Extending a lower bound as orbitals are added: 7 electrons in 7 orbitals of AsN⁺ at 1.80 Å

AsN⁺, with its nuclei 1.80 Å apart along z. We keep 7 electrons in 7 localized ROHF/def2-TZVP orbitals of the doublet, and freeze the other 32. Filled in the mean field: 1 = s(As), 2 = πx(As–N), 3 = πy(As–N). Half filled: 4 = σ(As–N). Empty: 5 = πx*(As–N), 6 = πy*(As–N), 7 = σ*(As–N).

Let a_p and b_p remove an up and a down electron from orbital p, and E_pq = a_p†a_q + b_p†b_q. Then H = Σ h_pq E_pq + ½ Σ (pq|rs) (E_pq E_rs − δ_qr E_ps) is defined by these rounded integrals, with h_pq = h_qp and (pq|rs) = (qp|rs) = (rs|pq). Any others are set to zero. That can drop small repulsion integrals, apart from their mean field, which we add to h. With that and the rounding, this H is only a model of the active space. Energies are in millihartree.
h11 = −2943, h22 = −3019, h33 = −3019, h44 = −3206, h55 = −2654, h66 = −2654, h77 = −2588, h14 = −230, h17 = −159, h25 = 327, h36 = 327, h47 = 147
(11|11) = 473, (11|22) = 308, (11|33) = 308, (11|44) = 288, (11|55) = 353, (11|66) = 353, (11|77) = 368, (22|22) = 463, (22|33) = 425, (22|44) = 464, (22|55) = 393, (22|66) = 364, (22|77) = 394, (33|33) = 463, (33|44) = 464, (33|55) = 364, (33|66) = 393, (33|77) = 394, (44|44) = 609, (44|55) = 388, (44|66) = 388, (44|77) = 412, (55|55) = 380, (55|66) = 348, (55|77) = 365, (66|66) = 380, (66|77) = 365, (77|77) = 419
(12|12) = 28, (13|13) = 28, (14|14) = 38, (15|15) = 57, (16|16) = 57, (17|17) = 49, (23|23) = 19, (24|24) = 25, (25|25) = 131, (26|26) = 12, (27|27) = 22, (34|34) = 25, (35|35) = 12, (36|36) = 131, (37|37) = 22, (45|45) = 20, (46|46) = 20, (47|47) = 74, (56|56) = 16, (57|57) = 22, (67|67) = 22
(11|14) = −36, (11|25) = 69, (11|36) = 69, (11|47) = 58, (22|14) = 51, (22|17) = 36, (22|25) = −106, (22|36) = −94, (22|47) = −58, (33|14) = 51, (33|17) = 36, (33|25) = −94, (33|36) = −106, (33|47) = −58, (44|14) = 74, (44|17) = 20, (44|25) = −145, (44|36) = −145, (44|47) = −114, (55|14) = 16, (55|17) = 20, (55|25) = −38, (55|36) = −38, (55|47) = −21, (66|14) = 16, (66|17) = 20, (66|25) = −38, (66|36) = −38, (66|47) = −21, (77|14) = 25, (77|17) = 24, (77|25) = −39, (77|36) = −39, (77|47) = −23
(12|15) = 38, (12|24) = 6, (12|27) = 11, (12|45) = −6, (12|57) = 12, (13|16) = 38, (13|34) = 6, (13|37) = 11, (13|46) = −6, (13|67) = 12, (14|17) = 29, (14|25) = −42, (14|36) = −42, (14|47) = −33, (15|24) = −3, (15|27) = 13, (15|45) = −4, (15|57) = 12, (16|34) = −3, (16|37) = 13, (16|46) = −4, (16|67) = 12, (17|25) = 2, (17|36) = 2, (23|26) = −6, (23|35) = −6, (23|56) = 14, (24|45) = −15, (24|57) = 8, (25|36) = 107, (25|47) = 76, (26|35) = 12, (27|45) = 4, (27|57) = 2, (34|46) = −15, (34|67) = 8, (36|47) = 76, (37|46) = 4, (37|67) = 2, (45|57) = 3, (46|67) = 3

We have numbered the empty orbitals roughly in order of falling occupation, from a preliminary diagonalization of the whole active space. We begin with orbitals 1 to 6, dropping every term of H that has another, and then bring back orbital 7. H, E₀, the operators and the sums over orbitals always refer to the orbitals kept so far.

E₀ is the lowest energy of this finite-basis H for 7 electrons with total spin 1/2. ⟨H⟩ is linear in the moments γ_pq = ⟨E_pq⟩ and Γ(pq|rs) = ⟨E_pq E_rs⟩ − δ_qr γ_ps, the spin-free one- and two-electron reduced density matrices (RDMs). As H is real, we can take the state to be real, with γ_pq = γ_qp and Γ(pq|rs) = Γ(rs|pq) = Γ(qp|sr). Minimizing ⟨H⟩ over all values of the moments that meet a chosen set of necessary conditions is a semidefinite program, and gives a lower bound (the variational 2-RDM method, or bootstrap).

Our operators are the excitations E_pq, the triplet excitations M_pq = √6 b_p†a_q, the singlet pairs S_pq = b_q a_p + b_p a_q, the triplet pairs T_pq = √6 a_q a_p, the hole pairs S† and T†, and c_p = √2 a_p and c†. The square roots only clear fractions. Averaging a state over all directions of its spin leaves γ and Γ unchanged, so we always do so, for trial states too. Then γ and Γ determine the averages of our operators' products. Normal ordering gives
⟨M_pq†M_rs⟩ = 3δ_pr γ_qs − Γ(qp|rs) − 2Γ(qs|rp)
⟨S_pq†S_rs⟩ = Γ(pr|qs) + Γ(ps|qr)
⟨T_pq†T_rs⟩ = Γ(pr|qs) − Γ(ps|qr)
For holes, add 2δ_pq w_rs + 2δ_rs w_pq − δ_ps w_rq − δ_rq w_ps to each Γ(pq|rs), where w = δ − γ.

The N-representability conditions that we impose are:
- Sum rules, two for the number of electrons and one for the total spin: Σ γ_pp = 7, Σ_r Γ(pq|rr) = 6γ_pq and Σ Γ(pq|qp) = −12.
- Box bounds: 0 ≤ γ_pp ≤ 2, 0 ≤ Γ(pp|qq) ≤ 4, and any other γ is within ±1 and Γ within ±2.
- ⟨A†A⟩ ≥ 0 for each single operator A above.
- The square O†O has ⟨O†O⟩ ≥ 0 for every real combination O of the operators in a chosen basis, so that their moment matrix ⟨A†B⟩ is positive semidefinite. It has a block for each type of operator, and the constant 1 counts as type E. Complete blocks give the P (S, T), Q (S†, T†) and G (E, M) conditions.

This H is small enough to diagonalize, so we do that first. To make a trial state, we take the main kets of the exact lowest state, and optimize and round their amplitudes. This trial state, which we don't normalize, gives an upper bound. In its kets, pq creates the singlet pair a_p†b_q† + a_q†b_p†, pp creates a_p†b_p†, and a lone p creates a_p†.
ψ = 50|11 22 33 4⟩ − 12|11 22 66 4⟩ − 12|11 33 55 4⟩ − 5|11 22 46 3⟩ − 5|11 33 45 2⟩ + 4|11 23 56 4⟩ + 4|11 55 66 4⟩ − 3|11 25 36 4⟩ − 3|22 33 44 1⟩ − 2|22 33 55 4⟩ − 2|22 33 66 4⟩ − 2|22 36 44 1⟩ − 2|25 33 44 1⟩ − |11 24 66 5⟩ − |11 34 55 6⟩ + |25 44 66 1⟩ + |36 44 55 1⟩
Its energy is U ≈ −13526.682. The orbitals hold 1.99, 1.83, 1.83, 1.01, 0.18 and 0.18 electrons, each rounded separately. By the gap we mean U minus the lower bound, and by a gain or loss a rise or fall of the lower bound. We also solve with complete blocks beforehand, and use that bound and E₀ to judge our progress and decide when to stop.

We start with these operators in the basis:
Complete blocks: S, T
The bound is then −15355.

At each step we look for single operators or small groups that would rule out the current minimizer, and shortlist them, mainly by cheap estimates that use ψ. We try each candidate by solving again, and keep the one that raises the bound most per operator. Those that we show or work through are picked afterwards: the winner, and a sample that favours large gains and violations. Choices are made before rounding, and ties or very near ties are broken arbitrarily. Gains, losses and computed bounds follow from the rounded gaps, so a very small gain or loss shows as zero. Moments, matrix entries, weights and other diagnostics are each rounded from unrounded values, so they can disagree in the last digits, or show as zero when small. Numbers are computed in floating point unless they are called proved. Proved bounds are rounded outwards, and the windows between them come from the printed numbers. By the minimizer we mean the optimal moments, taken near their analytic centre if they aren't unique.

In tables, O combines the new operators, and perhaps some already in the basis, so that its square has a negative average at the minimizer.

Steps 1 to 6, showing only what we keep:
step | gap | add | O | ⟨O†O⟩ | in ψ | gain
1 | 1828 | E11, E36, E44, E52 | E36 + 0.9 E52 + 0.8 E11 − 0.8 E44 | −8.9 | 1.8 | 400
2 | 1428 | E14, E25 | E14 − 0.8 E25 − 0.8 E36 | −4.1 | 0.55 | 468
3 | 960 | 1 | E14 − 0.5 E11 + 1 | −0.80 | 0.017 | 198
4 | 762 | E63 | E14 − 0.8 E63 | −1.7 | 1.1 | 208
5 | 554 | E55 | E14 − E55 + 0.6 E44 | −2.8 | 0.51 | 84
6 | 470 | E66 | E14 − 0.7 E66 | −2.0 | 0.15 | 86

If a square averages to −v at the minimizer, forcing it up to zero should raise the bound by about kv²/2, where k is its stiffness. A new operator often gains more than that, since it allows other squares too. One extra solve gives the stiffness of every square: 1/k = gᵀ(∇²Φ)⁻¹g, where g is the gradient of that average with respect to the independent moments, and Φ = −μ Σ log det is the interior-point solver's barrier, summed over the blocks and scalar inequalities, at the central path's point with μ = gap/200.

Step 7. The gap is 384. We try 13 candidates, and show 8.
(a) The minimizer has Γ(12|15) = −0.76 (0.00 in ψ; coefficient 76 in ⟨H⟩, counting every term with this moment), γ11 = 1.97, γ22 = 1.42, γ55 = 0.32, Γ(11|11) = 1.94, Γ(22|55) = 0.34 and Γ(25|52) = 0.27. For O = S11† + 0.8 S25†,
⟨O†O⟩ = [4 − 4γ11 + 2Γ(11|11)] + 0.64[2 − γ22 − γ55 + Γ(22|55) + Γ(25|52)] + 3.2Γ(12|15) = 0.00 + 0.56 − 2.43 = −1.87, against 0.07 in ψ.
Adding S11† and S25† would give the enlarged matrix the lowest eigenvalue −1.1, whose eigenvector's square has stiffness 75, which suggests a gain of 45. They gain 26.
(b) The minimizer has Γ(14|14) = −1.44 (0.00 in ψ; coefficient 38 in ⟨H⟩), γ44 = 1.56 (1.01 in ψ) and Γ(44|44) = 1.13. For O = S11† + S44†,
⟨O†O⟩ = [4 − 4γ11 + 2Γ(11|11)] + [4 − 4γ44 + 2Γ(44|44)] + 4Γ(14|14) = 0.00 + 0.02 − 5.76 = −5.74, against 0.01 in ψ.
Adding S11† and S44† would give eigenvalue −2.9 and stiffness 21, so we expect 88. They gain 28.
(c) The minimizer has Γ(14|14) = −1.44 (0.00 in ψ; coefficient 38 in ⟨H⟩) and Γ(11|44) = 3.09 (1.99 in ψ). For A = M14, B = M41 and C = M36,
⟨A†A⟩ = 3γ44 − 2Γ(11|44) − Γ(14|41) = 0
⟨A†B⟩ = −3Γ(14|14) = 4.32, ⟨B†B⟩ = 3γ11 − 2Γ(11|44) − Γ(14|41) = 1.21
⟨A†C⟩ = −2Γ(13|64) − Γ(14|63) = −1.26, ⟨B†C⟩ = −Γ(14|36) − 2Γ(16|34) = 0.99, ⟨C†C⟩ = 3γ66 − 2Γ(33|66) − Γ(36|63) = 0
So O = A − 0.9B + 0.5C has ⟨O†O⟩ = −8.9, against 2.5 in ψ.
Adding M14, M36 and M41 would give eigenvalue −4.3 and stiffness 6.7, so we expect 62. They gain 42.
Gains from other candidates: E41 → 27; M14 and M41 → 27; S12† and S15† → 36; S12† and S24† → 16; S13† and S34† → 16.
We keep E41, which moves an electron from s(As) to σ(As–N).

Steps 8 to 11, showing only what we keep:
step | gap | add | O | ⟨O†O⟩ | in ψ | gain
8 | 357 | M11, M25, M36 | M11 − 0.7 M25 − 0.7 M36 | −4.6 | 0.60 | 97
9 | 259.7 | E22 | E22 − 0.9 E11 − 0.8 E25 + 0.7 E36 | −0.53 | 0.28 | 19.0
10 | 240.7 | M41 | M25 − 0.9 M11 − 0.8 M41 | −1.8 | 2.1 | 12.6
11 | 228.1 | M14 | M14 + 0.9 M25 | −1.8 | 0.37 | 16.9

The dual solution is a certificate: it writes ⟨H⟩ as the bound plus nonnegative terms, such as weighted squares. A term's slack is its value in ψ, so the slacks add up to the gap and show where the bound, or ψ, falls short. In a tight certificate, an operator's square can therefore have a large weight only if the operator nearly annihilates ψ. A certificate's split into squares isn't unique, so squares that we quote in different places can come from different splits.

Step 12. The gap is 211.2. We try 14 candidates, and show 4.
Terms with most slack, taking at most one from each block: the square of S11 + 0.82 S25 + 0.82 S36 + 0.68 S55 + … with weight 21 has 88.
The off-diagonal moments that lower the minimizer's energy most, relative to ψ, are Γ(25|36) = −0.64 (−0.35 in ψ; coefficient 214 in ⟨H⟩), Γ(12|15) = −0.60 (0.00 in ψ; coefficient 76 in ⟨H⟩), Γ(13|16) = −0.60 (0.00 in ψ; coefficient 76 in ⟨H⟩) and γ14 = 0.14 (0.05 in ψ; coefficient −460 in ⟨H⟩).
Gains from some candidates: E16 and E31 → 9.8; M33 → 2.0; M55 → 1.5; S11† and S25† → 15.7.
A larger group can help where its members can't. So when progress is slow, we may also add many of a block's operators at once, and repeatedly drop those that the certificate needs least. Of the groups along the way that are small enough for one step (never over 14) and keep over 15% of the gain that the pruning starts with, we take the one that gains most per operator. Blocks that are hardly violated or lack fewer than four operators are left out. A dash means that the operators added gain too little to be worth pruning, or that pruning left no such group.
block | lowest eigenvalue if complete | missing operators | gain from all | group left by pruning | its gain | per operator
E | −2.3 | 25 | 133.5 | E12, E13, E15, E16, E21, E31, E42, E43, E46, E51, E61 | 92.8 | 8.4
M | −2.9 | 31 | 92.7 | M12, M13, M15, M16, M21, M22, M31, M33, M44, M51, M55, M61, M66 | 64.9 | 5.0
S† | −2.5 | 21 | 171.0 | S11†, S12†, S13†, S15†, S16†, S22†, S25†, S33†, S34†, S36†, S44†, S55†, S66† | 122.1 | 9.4
T† | −0.48 | 15 | 5.3 | – | – | –
We keep S11†, S12†, S13†, S15†, S16†, S22†, S25†, S33†, S34†, S36†, S44†, S55† and S66†.

With 30 operators added, the gap is 89.1. We stop here to keep the program small. We try removing each operator in turn, and drop 15 that add little. We keep these, with a gap of 91.0:
Block E: 1, E11, E14, E22, E25, E36, E41, E44, E52, E55, E63, E66
Block M: M11, M14, M25, M41
Block S: all but S11 and S44
Block S†: all but S14†, S23†, S24†, S26†, S35†, S45†, S46† and S56†
Block T: T14, T25, T36

The sum-of-squares certificate for the conditions that we chose, rounded to rational numbers and verified in exact arithmetic, proves E₀ ≥ −13617.8.

With the trial state, we have proved −13617.8 ≤ E₀ ≤ −13526.6, a window of 91.2. Our earlier diagonalization gave E₀ ≈ −13530.2, so the lower bound is off by 87.6 and the upper by 3.6.

Now bring back orbital 7, σ*(As–N). That can lower E₀, so the last lower bound need not hold.

As before, we first diagonalize H, solve with complete blocks, and make a trial state:
ψ = 50|11 22 44 3⟩ − 11|11 44 55 3⟩ + 7|11 25 44 3⟩ + 5|11 22 47 3⟩ − 5|11 25 44 6⟩ − 4|11 22 47 6⟩ − 3|11 22 77 3⟩ + 3|11 23 44 5⟩ − 2|11 22 33 6⟩ − 2|11 22 44 6⟩ − 2|11 22 55 3⟩ − 2|11 22 66 3⟩ − 2|11 25 47 3⟩ + 2|11 44 56 2⟩ + 2|11 47 55 6⟩ + 2|22 33 44 6⟩ − 2|22 44 55 3⟩ − 2|22 44 66 3⟩ + |11 24 57 3⟩ + |11 25 77 6⟩ + |11 44 55 6⟩ − |11 47 55 3⟩ + |11 55 77 3⟩ − |15 27 44 3⟩ − |22 44 77 3⟩
Its energy is U ≈ −13544.454. The orbitals hold 1.99, 1.85, 0.96, 1.94, 0.16, 0.05 and 0.05 electrons.

With the basis that we have, the bound is −18405.

No operator in the basis acts on the new orbital yet. So for as long as box bounds account for over 30% of the gap, we try whole classes of operators that do, and keep the class that gains most per operator if it closes at least a fifth of the gap. The gap is 4861.
Slack in each block or other part of the certificate, leaving out any that rounds to zero: box bounds 4676, single operators 28, E 54, M 2, S 66, S† 32, T 3.
Terms with most slack: 165(2 + Γ(11|47)) has 381; 179(2 − Γ(44|47)) has 328; 152(2 + Γ(25|74)) has 322.
Off the diagonal, the energy is lowered most by Γ(44|47) = 2 (0.17 in ψ; coefficient −228 in ⟨H⟩), Γ(25|33) = 2 (0.13 in ψ; coefficient −188 in ⟨H⟩), Γ(25|74) = −2 (0.12 in ψ; coefficient 152 in ⟨H⟩) and γ17 = 1 (0.00 in ψ; coefficient −318 in ⟨H⟩).
add | gain
E17, E27, E37, E47, E57, E67 | 2764
E17, E27, E37, E47, E57, E67, E71, E72, E73, E74, E75, E76, E77 | 3703
E71, E72, E73, E74, E75, E76 | 2337
M17, M27, M37, M47, M57, M67 | 854
M17, M27, M37, M47, M57, M67, M71, M72, M73, M74, M75, M76, M77 | 1452
M71, M72, M73, M74, M75, M76 | 541
S17, S27, S37, S47, S57, S67, S77 | 1416
S17†, S27†, S37†, S47†, S57†, S67†, S77† | 1619
T17, T27, T37, T47, T57, T67 | 4
T17†, T27†, T37†, T47†, T57†, T67† | 0
We keep E17, E27, E37, E47, E57 and E67.

The gap is 2097.
Terms with most slack: 74(2 + Γ(47|47)) has 139; 58(2 + Γ(25|77)) has 115.
Off the diagonal, the energy is lowered most by Γ(25|33) = 2 (0.13 in ψ; coefficient −188 in ⟨H⟩), Γ(33|47) = 2 (0.15 in ψ; coefficient −116 in ⟨H⟩), Γ(36|44) = 0.48 (−0.14 in ψ; coefficient −290 in ⟨H⟩) and Γ(14|33) = −1.74 (0.00 in ψ; coefficient 102 in ⟨H⟩).
add | gain
E71, E72, E73, E74, E75, E76 | 443
E71, E72, E73, E74, E75, E76, E77 | 939
M17, M27, M37, M47, M57, M67 | 354
M17, M27, M37, M47, M57, M67, M71, M72, M73, M74, M75, M76, M77 | 965
M71, M72, M73, M74, M75, M76 | 121
S17, S27, S37, S47, S57, S67, S77 | 1442
S17†, S27†, S37†, S47†, S57†, S67†, S77† | 1488
T17, T27, T37, T47, T57, T67 | 162
T17†, T27†, T37†, T47†, T57†, T67† | 15
We keep S17†, S27†, S37†, S47†, S57†, S67† and S77†.

The gap is 609.
Slack by part: box bounds 210, single operators 12, E 102, M 2, S 67, S† 210, T 6.
Terms with most slack: the square of S77† + 0.87 S44† + 0.78 S11† + 0.74 S47† + … with weight 20 has 69; the square of E11 + 0.77 E17 + 0.71 E47 − 1.73 + … with weight 33 has 57; 26(2 + Γ(25|77)) has 52.
Off the diagonal, the energy is lowered most by Γ(25|33) = 2 (0.13 in ψ; coefficient −188 in ⟨H⟩), γ25 = −0.20 (0.14 in ψ; coefficient 654 in ⟨H⟩) and γ14 = 0.34 (0.00 in ψ; coefficient −460 in ⟨H⟩).
add | gain
E71, E72, E73, E74, E75, E76 | 76
E71, E72, E73, E74, E75, E76, E77 | 304
M17, M27, M37, M47, M57, M67 | 180
M17, M27, M37, M47, M57, M67, M71, M72, M73, M74, M75, M76, M77 | 281
M71, M72, M73, M74, M75, M76 | 45
S17, S27, S37, S47, S57, S67, S77 | 229
T17, T27, T37, T47, T57, T67 | 158
T17†, T27†, T37†, T47†, T57†, T67† | 2
We keep E71, E72, E73, E74, E75, E76 and E77.

The gap is 305.
Off the diagonal, the energy is lowered most by γ25 = −0.06 (0.14 in ψ; coefficient 654 in ⟨H⟩), Γ(11|25) = −0.12 (0.27 in ψ; coefficient 138 in ⟨H⟩) and Γ(15|72) = −2 (0.00 in ψ; coefficient 26 in ⟨H⟩).
add | gain
M17, M27, M37, M47, M57, M67 | 42
M17, M27, M37, M47, M57, M67, M71, M72, M73, M74, M75, M76, M77 | 64
M71, M72, M73, M74, M75, M76 | 17
S17, S27, S37, S47, S57, S67, S77 | 137
T17, T27, T37, T47, T57, T67 | 46
T17†, T27†, T37†, T47†, T57†, T67† | 0
We keep S17, S27, S37, S47, S57, S67 and S77.

Step 1. The gap is 168.1. We try 30 candidates, and show 9.
Terms with most slack: the square of S45 − 0.71 S24 − 0.47 S12 − 0.41 S57 + … with weight 19 has 23; the square of E36 + 0.98 E11 + 0.84 E47 − 1.79 + … with weight 94 has 17; 8.0(2 + Γ(34|67)) has 16.
Off the diagonal, the energy is lowered most by γ25 = 0.01 (0.14 in ψ; coefficient 654 in ⟨H⟩), Γ(15|72) = −2 (0.00 in ψ; coefficient 26 in ⟨H⟩), Γ(16|73) = −2 (0.00 in ψ; coefficient 26 in ⟨H⟩) and Γ(36|36) = −0.34 (0.00 in ψ; coefficient 131 in ⟨H⟩).
add | lowest eigenvector of the enlarged matrix | eigenvalue −v | eigenvector's square in ψ | k | kv²/2 | gain
E21 | 0.7 E75 − 0.7 E21 + … | −1.7 | 0.15 | 3.8 | 5.5 | 3.4
E45 | 0.7 E45 − 0.7 E27 − 0.07 E72 + 0.05 E75 + … | −2.0 | 0.01 | 30 | 60 | 15.9
M42, M57 | 0.8 M57 + 0.6 M42 | −1.6 | 0.13 | 17 | 22 | 12.3
M52 | 0.7 M25 + 0.6 M14 − 0.3 M41 − 0.3 M52 + … | −0.34 | 0.11 | 19 | 1.1 | 2.6
S14† | 0.7 S14† + 0.5 S22† + 0.4 S33† + 0.08 S17† + … | −1.7 | 0.07 | 21 | 30 | 21.2
T17 | 0.7 T17 − 0.5 T25 − 0.5 T36 + … | −5.6 | 0.08 | 1.0 | 16 | 8.7
T47 | 0.7 T47 + 0.5 T25 + 0.5 T36 − 0.03 T14 | −5.6 | 0.02 | 10 | 157 | 31.8
T25†, T47† | 0.7 T25† + 0.7 T47† | −3.3 | 0.02 | 9.1 | 50 | 13.0
T36†, T47† | 0.7 T47† + 0.7 T36† | −2.9 | 1.4 | 9.3 | 39 | 11.6
We keep T47, which takes a triplet pair from σ(As–N) and σ*(As–N). Since T47 takes an electron from the nearly empty σ*(As–N), it nearly annihilates ψ, and its square averages to only 0.0082 there. The new certificate has T47 in the square of T47 + 0.03 T25 + 0.03 T36 + …, with weight 70, and its cross terms with T47 supply 4.0 of the coefficient 16 of Γ(24|57) in ⟨H⟩.

Step 2. The gap is 136.3. We try 29 candidates, and show 9.
Slack by part: box bounds 8, single operators 4, E 25, M 2, S 67, S† 27, T 3.
(a) The minimizer has Γ(12|42) = −0.75 (0.00 in ψ; coefficient 12 in ⟨H⟩), Γ(22|22) = 1.26 (1.78 in ψ), γ11 = 1.89, γ22 = 1.57, γ44 = 1.70, Γ(11|44) = 3.18 and Γ(14|41) = −1.59. For O = S14† + 0.9 S22†,
⟨O†O⟩ = [2 − γ11 − γ44 + Γ(11|44) + Γ(14|41)] + 0.81[4 − 4γ22 + 2Γ(22|22)] + 3.6Γ(12|42) = 0.00 + 0.19 − 2.70 = −2.51, against 0.15 in ψ.
Adding S14† would give eigenvalue −1.7 and stiffness 24, so we expect 35. It gains 21.3.
(b) The minimizer has Γ(15|45) = 0.32 (0.00 in ψ; coefficient −8 in ⟨H⟩) and Γ(16|46) = 0.29 (0.00 in ψ; coefficient −8 in ⟨H⟩). For A = S55, B = S66, C = S14 and D = S11,
⟨A†A⟩ = 2Γ(55|55) = 0.33
⟨A†B⟩ = 2Γ(56|56) = 0.16, ⟨B†B⟩ = 2Γ(66|66) = 0.31
⟨A†C⟩ = 2Γ(15|45) = 0.65, ⟨B†C⟩ = 2Γ(16|46) = 0.58, ⟨C†C⟩ = Γ(11|44) + Γ(14|41) = 1.59
⟨A†D⟩ = 2Γ(15|15) = −0.45, ⟨B†D⟩ = 2Γ(16|16) = −0.53, ⟨C†D⟩ = 2Γ(11|14) = 0.09, ⟨D†D⟩ = 2Γ(11|11) = 3.77
So O = A + B − 0.7C + 0.3D has ⟨O†O⟩ = −0.27, against 1.4 in ψ.
Adding S11 would give eigenvalue −0.14 and stiffness 190, so we expect 1.9. It gains 2.6.
Gains from other candidates: E16 → 4.2; E45 → 0.4; E51 → 1.7; M12, M24 and M57 → 7.0; M17 → 1.6; M22 → 5.2; T17 → 10.0.
We keep S14†, which puts a singlet pair into s(As) and σ(As–N). Since S14† puts an electron into the nearly full s(As), it nearly annihilates ψ, and its square averages to about 0 there. The new certificate has S14† in the square of S14† + 0.38 S17† − 0.23 S11† − 0.15 S47† + …, with weight 41, and its cross terms with S14† supply 31 of the coefficient 58 of Γ(14|71) in ⟨H⟩.

Step 3. The gap is 115.0. We try 29 candidates, and show 12.
Terms with most slack: the square of S45 − 0.68 S24 − 0.46 S12 − 0.41 S57 + … with weight 20 has 23; the square of E36 + 0.95 E11 + 0.79 E25 − 1.92 + … with weight 100 has 16; the square of S11† + 0.29 S44† + 0.28 S33† + 0.2 S66† + … with weight 72 has 14.
(a) The minimizer has Γ(15|72) = −2 (0.00 in ψ; coefficient 26 in ⟨H⟩) and Γ(12|75) = 2.00 (0.00 in ψ; coefficient 24 in ⟨H⟩). For A = T17†, B = T25† and C = T36†,
⟨A†A⟩ = 6 − 3γ11 − 3γ77 + Γ(11|77) − Γ(17|71) = 0.05
⟨A†B⟩ = Γ(12|75) − Γ(15|72) = 4.00, ⟨B†B⟩ = 6 − 3γ22 − 3γ55 + Γ(22|55) − Γ(25|52) = 0.72
⟨A†C⟩ = Γ(13|76) − Γ(16|73) = 3.98, ⟨B†C⟩ = Γ(23|56) − Γ(26|53) = 0.02, ⟨C†C⟩ = 6 − 3γ33 − 3γ66 + Γ(33|66) − Γ(36|63) = 1.30
So O = A − 0.7B − 0.6C has ⟨O†O⟩ = −9.5, against 1.1 in ψ.
Adding T17†, T25† and T36† would give eigenvalue −5.1 and stiffness 1.2, so we expect 16. They gain 7.7.
(b) The minimizer has γ44 = 1.67 (1.94 in ψ) and Γ(24|45) = 0.27 (−0.14 in ψ; coefficient −30 in ⟨H⟩). For A = M14, B = M25 and C = M44,
⟨A†A⟩ = 3γ44 − 2Γ(11|44) − Γ(14|41) = 0.23
⟨A†B⟩ = −2Γ(12|54) − Γ(14|52) = −0.39, ⟨B†B⟩ = 3γ55 − 2Γ(22|55) − Γ(25|52) = 0.68
⟨A†C⟩ = −3Γ(14|44) = −0.20, ⟨B†C⟩ = −2Γ(24|45) − Γ(25|44) = −0.64, ⟨C†C⟩ = 3γ44 − 3Γ(44|44) = 0.75
So O = A + 0.9B + 0.8C has ⟨O†O⟩ = −0.68, against 0.32 in ψ.
Adding M44 would give eigenvalue −0.30 and stiffness 22, so we expect 1.0. It gains 1.6.
(c) The minimizer has Γ(12|24) = −1.15 (0.00 in ψ; coefficient 12 in ⟨H⟩) and Γ(22|44) = 2.54 (3.60 in ψ). For A = S12† and B = S24†,
⟨A†A⟩ = 2 − γ11 − γ22 + Γ(11|22) + Γ(12|21) = 0.05
⟨A†B⟩ = −γ14 + Γ(12|24) + Γ(14|22) = −1.20, ⟨B†B⟩ = 2 − γ22 − γ44 + Γ(22|44) + Γ(24|42) = 0
So O = A + B has ⟨O†O⟩ = −2.4, against 0.02 in ψ.
Adding S24† would give eigenvalue −1.2 and stiffness 16, so we expect 12. It gains 10.7.
Gains from other candidates: E13 → 4.0; E16 → 4.9; E51 → 2.6; E61 → 2.9; M12, M42 and M57 → 5.5; M12 and M57 → 3.9; M22 → 4.7; T17 → 8.5; T17† and T36† → 3.7.
We keep S24†, which puts a singlet pair into πx(As–N) and σ(As–N). To see why S24† and S57† go together, note that S24†|11 25 47 3⟩ = S57†|11 22 44 3⟩ and S24†|11 24 57 3⟩ = −2 S57†|11 22 44 3⟩. In ψ, |11 25 47 3⟩, |11 24 57 3⟩ and |11 22 44 3⟩ have amplitudes −2, 1 and 50, so they cancel in S24† + 0.08 S57†. Its square averages to 0.0027 in ψ, against 0.016 for S24† alone. The new certificate has S24† in the square of S24† − 0.32 S15† + 0.18 S27† + 0.17 S12† + 0.11 S57†, with weight 28, and its cross terms with S24† supply 10 of the coefficient 12 of Γ(12|24) in ⟨H⟩.

Step 4. The gap is 104.3. We try 30 candidates, and show 8.
(a) The minimizer has Γ(16|73) = −2 (0.00 in ψ; coefficient 26 in ⟨H⟩), Γ(13|76) = 1.99 (0.00 in ψ; coefficient 24 in ⟨H⟩), Γ(11|77) = 0.01, Γ(17|71) = 0.00, Γ(33|66) = 0.02 and Γ(36|63) = 0.00. For O = T17 − T36,
⟨O†O⟩ = [Γ(11|77) − Γ(17|71)] + [Γ(33|66) − Γ(36|63)] − 2[Γ(13|76) − Γ(16|73)] = 0.01 + 0.02 − 7.98 = −7.95, against 0.17 in ψ.
Adding T17 would give eigenvalue −5.6 and stiffness 1.3, so we expect 20. It gains 8.3.
(b) The minimizer has Γ(22|44) = 2.28 (3.60 in ψ) and Γ(24|45) = 0.56 (−0.14 in ψ; coefficient −30 in ⟨H⟩). For A = S24† and B = S45†,
⟨A†A⟩ = 2 − γ22 − γ44 + Γ(22|44) + Γ(24|42) = 0.02
⟨A†B⟩ = −γ25 + Γ(24|45) + Γ(25|44) = 0.56, ⟨B†B⟩ = 2 − γ44 − γ55 + Γ(44|55) + Γ(45|54) = 0.42
So O = A − 0.7B has ⟨O†O⟩ = −0.56, against 0.018 in ψ.
Adding S45† would give eigenvalue −0.40 and stiffness 120, so we expect 10. It gains 6.9.
(c) The minimizer has Γ(15|72) = −2 (0.00 in ψ; coefficient 26 in ⟨H⟩) and Γ(16|73) = −2 (0.00 in ψ; coefficient 26 in ⟨H⟩). For A = T17†, B = T25† and C = T36†,
⟨A†A⟩ = 6 − 3γ11 − 3γ77 + Γ(11|77) − Γ(17|71) = 0.03
⟨A†B⟩ = Γ(12|75) − Γ(15|72) = 3.99, ⟨B†B⟩ = 6 − 3γ22 − 3γ55 + Γ(22|55) − Γ(25|52) = 1.00
⟨A†C⟩ = Γ(13|76) − Γ(16|73) = 3.99, ⟨B†C⟩ = Γ(23|56) − Γ(26|53) = 0.02, ⟨C†C⟩ = 6 − 3γ33 − 3γ66 + Γ(33|66) − Γ(36|63) = 0.99
So O = A − 0.6B − 0.6C has ⟨O†O⟩ = −8.8, against 1.1 in ψ.
Adding T17†, T25† and T36† would give eigenvalue −5.1 and stiffness 1.3, so we expect 17. They gain 7.7.
Gains from other candidates: E15 → 4.6; M12 and M57 → 4.0; S44 → 2.2; S46† → 7.1; T17† and T25† → 3.8.
We keep T17, which takes a triplet pair from s(As) and σ*(As–N).

Step 5. The gap is 96.0. We try 29 candidates, and show 10.
Slack by part: single operators 3, E 24, M 1, S 40, S† 25, T 3.
add | eigenvector | −v | in ψ | k | kv²/2 | gain
E15, E42, E45 | 0.7 E45 − 0.6 E42 + 0.4 E15 + 0.1 E75 + … | −0.40 | 0.035 | 48 | 3.8 | 5.0
E16 | 0.8 E16 + 0.4 E37 + 0.3 E76 + 0.2 E73 + … | −0.10 | 0.051 | 100 | 0.5 | 0.8
E34 | 0.7 E67 − 0.6 E37 + 0.2 E34 − 0.2 E76 + … | −0.024 | 0.056 | 300 | 0.1 | 0.3
E46 | 0.6 E46 + 0.6 E76 − 0.5 E67 + 0.4 E37 + … | −0.035 | 0.027 | 77 | <0.1 | 0.0
M36, M44 | 0.6 M44 + 0.5 M25 + 0.5 M36 + 0.2 M41 + … | −0.88 | 0.17 | 12 | 4.6 | 6.0
M44 | 0.7 M25 + 0.6 M44 + 0.3 M14 + 0.2 M41 + … | −0.50 | 0.18 | 14 | 1.8 | 2.0
S44 | 0.5 S77 + 0.5 S55 + 0.4 S66 + 0.2 S44 + … | −0.14 | 0.12 | 170 | 1.7 | 2.1
S45† | 0.8 S24† − 0.6 S45† + 0.2 S12† + 0.1 S27† + … | −0.39 | 0.008 | 110 | 8.4 | 7.0
S46† | 0.8 S34† − 0.6 S46† + 0.3 S13† + 0.1 S37† + … | −0.40 | 0.027 | 110 | 8.8 | 7.2
T27, T45, T57 | 0.6 T27 + 0.6 T57 + 0.5 T45 | −0.24 | 0.031 | 39 | 1.1 | 0.7
We keep S46†, which puts a singlet pair into σ(As–N) and πy*(As–N).

Step 6. The gap is 88.8. We try 29 candidates, and show 10.
add | eigenvector | −v | in ψ | k | kv²/2 | gain
E15, E42, E45 | 0.7 E45 + 0.5 E15 − 0.5 E42 + 0.2 E75 + … | −0.37 | 0.044 | 43 | 2.9 | 4.1
E42, E45 | 0.8 E45 − 0.5 E42 + 0.2 E75 − 0.2 E57 + … | −0.28 | 0.032 | 85 | 3.3 | 2.4
M15, M42, M45 | 0.8 M45 + 0.5 M15 + 0.4 M42 | −0.38 | 0.030 | 21 | 1.5 | 1.4
M22 | 0.9 M11 + 0.3 M14 + 0.2 M41 + 0.2 M22 + … | −0.0091 | 0.021 | 170 | <0.1 | 0.0
M33 | 0.7 M11 + 0.5 M14 + 0.4 M25 + 0.3 M33 + … | −0.051 | 0.25 | 40 | 0.1 | 0.2
M44 | 0.7 M25 + 0.5 M44 + 0.4 M14 + 0.2 M41 + … | −0.44 | 0.19 | 16 | 1.5 | 2.1
M55 | 0.7 M11 − 0.5 M55 + 0.4 M14 + 0.2 M41 + … | −0.052 | 0.051 | 34 | <0.1 | 0.1
S11 | 0.6 S55 + 0.5 S66 + 0.4 S77 + 0.1 S11 + … | −0.069 | 0.11 | 330 | 0.8 | 1.5
S44 | 0.5 S66 + 0.5 S55 + 0.5 S77 + 0.3 S44 + … | −0.17 | 0.15 | 110 | 1.6 | 2.6
S45† | 0.8 S24† − 0.5 S45† + 0.2 S12† + 0.1 S27† + … | −0.38 | 0.007 | 120 | 8.7 | 7.6
We keep S45†, which puts a singlet pair into σ(As–N) and πx*(As–N).

Step 7. The gap is 81.2. We try 30 candidates, and show 6.
add | eigenvector | −v | in ψ | k | kv²/2 | gain
E16 | 0.8 E16 + 0.4 E37 + 0.3 E76 + 0.2 E73 + … | −0.12 | 0.046 | 110 | 0.8 | 0.7
M22 | 0.9 M11 + 0.2 M14 + 0.2 M22 + 0.2 M41 + … | −0.015 | 0.013 | 190 | <0.1 | 0.1
M47 | 0.9 M47 + 0.4 M11 − 0.3 M14 − 0.2 M25 + … | −0.088 | 0.029 | 110 | 0.4 | 1.3
S44 | 0.5 S66 + 0.5 S55 + 0.4 S77 + 0.3 S44 + … | −0.20 | 0.24 | 79 | 1.6 | 3.0
S23†, S26†, S56† | 0.9 S23† − 0.4 S26† + 0.2 S56† | −0.24 | 0.12 | 54 | 1.6 | 3.2
S23†, S56† | S23† + 0.3 S56† | −0.17 | 0.13 | 260 | 3.8 | 2.9
We keep S44, which takes a singlet pair from σ(As–N). The new certificate has S44 in the square of S77 − 0.49 S47 + 0.45 S66 + 0.29 S44 + …, with weight 15, and its cross terms with S44 supply 18 of the coefficient 74 of Γ(47|47) in ⟨H⟩.

With 34 operators added, the gap is 78.2. We stop here, and accept this gap against the 46.4 that complete blocks would leave. We try removing each operator in turn, and drop 10 that add little. We keep these, with a gap of 78.9:
Block E: 1, E11, E14, E17, E22, E25, E36, E41, E44, E47, E52, E55, E63, E66, E71, E74, E77
Block M: M11, M41
Block S: all but S11
Block S†: all but S23†, S26†, S35† and S56†
Block T: T14, T17, T25, T36, T47

The sum-of-squares certificate for the conditions that we chose, rounded to rational numbers and verified in exact arithmetic, proves E₀ ≥ −13623.4. These are some of its main squares:
weight | operator | slack
138 | E47 + 0.61 E11 − 0.41 E14 − 0.91 + … | 8
123 | S11† + 0.15 S25† + 0.15 S36† + 0.12 S55† + … | 8
98 | E36 + 0.54 E11 + 0.46 E25 − 1.53 + … | 11
77 | E25 − 0.27 E22 + 0.23 E52 + 0.26 + … | 2
11 | S55 − 0.35 S36 + 0.31 S22 + 0.3 S25 + … | 1
Note that E25|11 44 55 3⟩ = E52|11 22 44 3⟩. These kets have amplitudes −11 and 50 in ψ, so they cancel in E25 + 0.22 E52. Its square averages to 0.12 in ψ, against 0.20 for E25 alone.

With the trial state, we have proved −13623.4 ≤ E₀ ≤ −13544.4, a window of 79.0. Our earlier diagonalization gave E₀ ≈ −13550.8, so the lower bound is off by 72.6 and the upper by 6.4.

Here is a summary, with the gaps that complete blocks would leave, alone and with the T1 and T2 conditions (⟨O†O + OO†⟩ ≥ 0 for every cubic O):
orbitals | operators kept | gap | with P, Q and G | with T1 and T2 too
6 | 51 | 91.0 | 26.95 | 13.68
7 | 75 | 78.9 | 46.4 | 23.51